Certified correlations of the spin-(1, ½, 1) XXZ branched chain

Each cell n ∈ ℤ has spins aₙ, bₙ and cₙ of lengths 1, ½ and 1 (ħ = 1), and

H = Σₙ [aˣₙcˣₙ + aʸₙcʸₙ + cˣₙaˣₙ₊₁ + cʸₙaʸₙ₊₁ + 2 (aᶻₙcᶻₙ + cᶻₙaᶻₙ₊₁ + aˣₙbˣₙ + aʸₙbʸₙ) + 4 aᶻₙbᶻₙ].

Bound the mean of O = aˣₙcˣₙ + aʸₙcʸₙ, averaged over n, in every ground state, and then other correlations.

Bounds, including those on probabilities, are rounded outwards (lower ones down, upper ones up). Widths and probabilities come from the printed bounds.

The spectrum of O runs from about −1.414 to about 1.414. A matrix-product state of bond dimension χ = 32 has energy at most U = −6.589 per cell. A ground state of H is a trial state for H + tΣₙO, so if that operator's energy is at least L(t), then t⟨O⟩ ≥ L(t) − U.

For t = 0.5, that operator is the sum of the translates of

K = 0.3 (aˣ₁cˣ₁ + aʸ₁cʸ₁) + 1.2 (aˣ₂cˣ₂ + aʸ₂cʸ₂) + cˣ₁aˣ₂ + cʸ₁aʸ₂ + 2 aᶻ₂cᶻ₂ + 2 cᶻ₁aᶻ₂ + 2 (aˣ₂bˣ₂ + aʸ₂bʸ₂) + 4 aᶻ₂bᶻ₂.

The cluster also holds b₁, which this operator leaves free but the sectors count. The lowest sectors of K begin at −6.815 for total Sᶻ = 0, −6.815 for ±1 and −6.814 for ±2. So ⟨O⟩ ≥ (−6.815 + 6.589)/0.5 ≥ −0.452.

For t = −0.5, take

K = 0.5 (aˣ₂cˣ₂ + aʸ₂cʸ₂) + 0.75 (cˣ₁aˣ₂ + cʸ₁aʸ₂) + 0.25 (cˣ₂aˣ₃ + cʸ₂aʸ₃) + 2 aᶻ₂cᶻ₂ + 2 cᶻ₁aᶻ₂ + 2 (aˣ₂bˣ₂ + aʸ₂bʸ₂) + 4 aᶻ₂bᶻ₂.

The lowest sectors of K begin at −6.4994 for total Sᶻ = ±½, −6.4991 for ±3/2 and −6.464 for ±5/2. So ⟨O⟩ ≤ (−6.500 + 6.589)/(−0.5) ≤ −0.178.

Averaged over translations, any state's density matrix on the consecutive sites b₁, c₁, a₂, b₂, c₂, a₃, b₃ (written b₁…b₃) has equal marginals on its first and last four spins. Minimizing the energy over all such matrices, at round values of t picked with hindsight from the optimization below, gives:

t | L(t) | ⟨O⟩
−0.5 | −6.487 | ≤ −0.204
−0.2 | −6.5427 | ≤ −0.231
−0.1 | −6.5671 | ≤ −0.219
0.1 | −6.6248 | ≥ −0.358
0.2 | −6.6581 | ≥ −0.346
0.5 | −6.776 | ≥ −0.374

With t optimized for each side (in places only coarsely), and shown rounded, the interval closes as follows. Each row rests on separate certificates, which are not printed. Widths are fractions of the operator's spectral range.

best cluster tried of each length, by L(0) | L(0) | best t found (lower, upper) | ⟨O⟩ | width | time
c₁…c₂ | −6.678 | 0.95, −0.712 | −0.533 to −0.159 | 13% | 0.2 s
c₁…a₃ | −6.606 | 0.324, −0.32 | −0.407 to −0.206 | 7.1% | 0.5 s
a₁…c₂ | −6.5980 | 0.247, −0.247 | −0.365 to −0.219 | 5.2% | 2 s
b₁…b₃ | −6.5945 | 0.19, −0.20 | −0.346 to −0.231 | 4.1% | 12 s

Without any U, b₁…b₃ allows −1.415 to 1.415; with U = −5.99999 (χ = 1), −0.867 to 0.298; with U = −6.566 (χ = 2), −0.418 to −0.159.

The same method bounds other means. The last two columns, from the density matrix that gives L(0) and from the trial state, are uncertified.

operator | spectral range | proved on b₁…b₃ | width | at L(0) | trial state
aˣₙcˣₙ + aʸₙcʸₙ | 2.828 | −0.346 to −0.231 | 4.1% | −0.289 | −0.275
aᶻₙcᶻₙ | 2 | −0.911 to −0.863 | 2.4% | −0.888 | −0.892
aˣₙbˣₙ + aʸₙbʸₙ | 1.414 | −0.358 to −0.282 | 5.4% | −0.321 | −0.319
aᶻₙbᶻₙ | 1 | −0.465 to −0.447 | 1.8% | −0.457 | −0.458
(aᶻₙ)² | 1 | 0.898 to 0.931 | 3.3% | 0.915 | 0.917
(cᶻₙ)² | 1 | 0.946 to 0.971 | 2.5% | 0.960 | 0.963
bᶻₙcᶻₙ | 1 | 0.412 to 0.442 | 3.0% | 0.428 | 0.430
bˣₙcˣₙ + bʸₙcʸₙ | 1.414 | 0.034 to 0.059 | 1.8% | 0.046 | 0.043
bᶻₙaᶻₙ₊₁ | 1 | −0.422 to −0.380 | 4.2% | −0.402 | −0.404

These averages over n have consequences. The spin aₙ has z component 0 with mean probability 6.9 to 10.2%. The spin cₙ has z component 0 with mean probability 2.9 to 5.4%.